An electron in a tetragonal nanocrystal with 24 facets

In nm, the crystal is cut out by x + y + z ≤ 7, 2x + z ≤ 9 and x + 2z ≤ 11, with their images under all sign changes and the exchange of x and y. Bound the lowest eigenvalue λ of the continuum −∇² with hard walls, and the confinement energy 38.1λ/m meV for an effective mass of m = 0.13 electron masses.

Bounds are rounded outwards (lower ones down, upper ones up). Gaps, percentages and energies in meV come from the printed bounds.

facet | copies | corners | area | distance from (0, 0, 0) | copies×area/distance
x + y + z = 7 | 8 | (9/2, 5/2, 0), (5/2, 9/2, 0), (1/3, 7/3, 13/3), (1, 1, 5), (7/3, 1/3, 13/3) | 28√3/3 | 7√3/3 | 32
2x + z = 9 | 8 | (9/2, −5/2, 0), (9/2, 5/2, 0), (7/3, 1/3, 13/3), (7/3, −1/3, 13/3) | 221√5/36 | 9√5/5 | 2210/81
x + 2z = 11 | 8 | (1, −1, 5), (7/3, −1/3, 13/3), (7/3, 1/3, 13/3), (1, 1, 5), (0, 0, 11/2) | 25√5/18 | 11√5/5 | 500/99

The volume is 1568/9 + 442/3 + 1100/27 = 9782/27, and a ball of that volume has a lower level (Faber–Krahn), so λ ≥ 0.5046. A trial state that is constant on scaled copies of the surface gives λ ≤ π²Σ(area/distance)/(3×volume) ≈ π²×64.334/(3×362.30), at most 0.5842.

The section at height z or −z has the area S = 73 − 18z + z² for 0 ≤ z ≤ 13/3, 34 + 4z − 2z² for 13/3 ≤ z ≤ 5 and 484 − 176z + 16z² for 5 ≤ z ≤ 11/2. By Faber–Krahn in the plane it costs at least V = (2.4048255…)²π/S, so the lowest level of −f″ + Vf is a lower bound. With each slab's least V, integrate −f″ + Vf = 0.468f downwards from f(11/2) = 0:

down to z | largest S | V ≥ | −f′/f
5.25 | 1.000 | 18.1 | 5.37
5 | 4.000 | 4.54 | 2.82
4.75 | 7.875 | 2.30 | 1.94
4.5 | 11.50 | 1.57 | 1.50
4.25 | 14.56 | 1.24 | 1.23
4 | 17.00 | 1.06 | 1.06
3.75 | 19.56 | 0.928 | 0.929
3.5 | 22.25 | 0.816 | 0.825
3.25 | 25.06 | 0.724 | 0.737
3 | 28.00 | 0.648 | 0.661
2.75 | 31.06 | 0.584 | 0.592
2.5 | 34.25 | 0.530 | 0.529
2.25 | 37.56 | 0.483 | 0.471
2 | 41.00 | 0.443 | 0.416
1.75 | 44.56 | 0.407 | 0.363
1.5 | 48.25 | 0.376 | 0.311
1.25 | 52.06 | 0.348 | 0.261
1 | 56.00 | 0.324 | 0.211
0.75 | 60.06 | 0.302 | 0.161
0.5 | 64.25 | 0.282 | 0.110
0.25 | 68.563 | 0.264 | 0.057
0 | 73.00 | 0.248 | 0.0016

With no node and f still growing at the middle, λ ≥ 0.468. Among states even under x → −x, y → −y and z → −z, Liu's Crouzeix–Raviart bound (11254 faces) puts the first two levels above 0.503 and 1.34. Given the second, Lehmann–Goerisch turns each Ritz upper bound into a lower one, here with polynomials on 106 tetrahedra:

degree | functions | lower | upper | gap/upper | time
2 | 146 | 0.5250 | 0.5329 | 1.5% | 30 ms
3 | 484 | 0.52786 | 0.52844 | 0.11% | 70 ms
4 | 1140 | 0.52806 | 0.52821 | 0.028% | 0.2 s
6 | 3830 | 0.528119 | 0.528142 | 0.0044% | 0.9 s

With 0.528119 ≤ λ ≤ 0.528142, the energy is 154.779 to 154.787 meV, of which Faber–Krahn proves 96% and the slices 89%. The lowest level that is odd under x → −x lies in [1.10081, 1.10125], by the same method, so it is 167.83 to 167.98 meV higher. The lowest level that is odd under z → −z lies in [1.01786, 1.01833], by the same method, so it is 143.52 to 143.67 meV higher.